Sums of squares for a spin-½ chain with XYY, YYX, XX and Z terms

Each site n ∈ ℤ has a spin ½, with Pauli matrices Xₙ, Yₙ, Zₙ, and

H = Σₙ [XₙYₙ₊₁Yₙ₊₂ + YₙYₙ₊₁Xₙ₊₂ + XₙXₙ₊₁ + Zₙ].

Bound the ground-state energy per site, e, by writing H as a constant plus squares.

Bounds are rounded outwards (lower ones down, upper ones up). Gaps come from the printed numbers.

Term by term, e ≥ −4. Anticommuting terms do better, with a term shared among its translates where that helps: (0.5X₁Y₂Y₃ + 0.5X₃Y₄Y₅ + X₃X₄ + Z₃)² = 2.5 and ((1/3)Y₁Y₂X₃ + (1/3)Y₂Y₃X₄ + (1/3)Y₃Y₄X₅)² = 1/3, so e ≥ −√2.5 − √(1/3) ≥ −2.159.

A square A†A has a nonnegative mean, and a Pauli string's lies in [−1, 1]. Write ≃ for equality once summed over translates.
A = 2 + Z₃ + X₃X₄ + X₁Y₂Y₃ + X₃Y₄Y₅ has A†A = 8 + 4Z₃ + 4X₃X₄ + 4X₁Y₂Y₃ + 4X₃Y₄Y₅ ≃ 8 + 4Z₁ + 4X₁X₂ + 8X₁Y₂Y₃.
B = 2 + Z₃ + X₂X₃ + Y₁Y₂X₃ + Y₃Y₄X₅ has B†B = 8 + 4Z₃ + 4X₂X₃ + 4Y₁Y₂X₃ + 4Y₃Y₄X₅ ≃ 8 + 4Z₁ + 4X₁X₂ + 8Y₁Y₂X₃.
The summand of H is then ≃ 0.125 A†A + 0.125 B†B − 2, so e ≥ −2.

Matrix-product states of bond dimension χ give e ≤ −1.608 (χ = 2), −1.694 (χ = 4), −1.698 (χ = 8) and −1.699 (χ = 16 to 32). From its unrounded means, the best has ⟨A†A⟩ = 1.2 and ⟨B†B⟩ = 1.2. With their weights these contribute 0.150 + 0.150 = 0.300, which up to rounding is its excess over −2. The best product state found has −1.250, which puts the correlation energy at about 0.449. Gaps to −1.699 below are fractions of that.

A semidefinite program finds the best squares built from all strings, of limited length, in a window of sites, with leftover terms of H bounded by their size:

most factors | most sites spanned | window | strings | e ≥ | gap | time
1 | 1 | 4 | 13 | −3.332 | 364% | 0.01 s
1 | 1 | 12 | 37 | −3.311 | 359% | 0.02 s
2 | 2 | 4 | 40 | −1.949 | 56% | 0.02 s
2 | 2 | 10 | 112 | −1.900 | 45% | 0.2 s
2 | 3 | 6 | 100 | −1.782 | 18% | 0.2 s
3 | 3 | 4 | 112 | −1.865 | 37% | 0.1 s
3 | 3 | 6 | 208 | −1.730 | 6.9% | 2 s
2 | 3 | 10 | 184 | −1.764 | 14% | 2 s

So −1.730 ≤ e ≤ −1.699. The lower bound comes from the row (3, 3, 6), by a separate certificate that is not printed. The row (2, 3, 6) falls from −1.782 to −1.826 when the squares may not use Yₙ anywhere, −1.804 without YₙXₙ₊₁, −1.804 without XₙYₙ₊₁, −1.795 without Xₙ, −1.794 without XₙXₙ₊₁, −1.793 without YₙYₙ₊₁, −1.792 without ZₙXₙ₊₁ and −1.792 without XₙZₙ₊₁. Other strings, which it uses no more than these, were not tested.

uncertified mean | best row's optimum | trial state
XₙYₙ₊₁Yₙ₊₂ | −0.400 | −0.363
YₙYₙ₊₁Xₙ₊₂ | −0.400 | −0.363
XₙXₙ₊₁ | −0.393 | −0.384
Zₙ | −0.537 | −0.589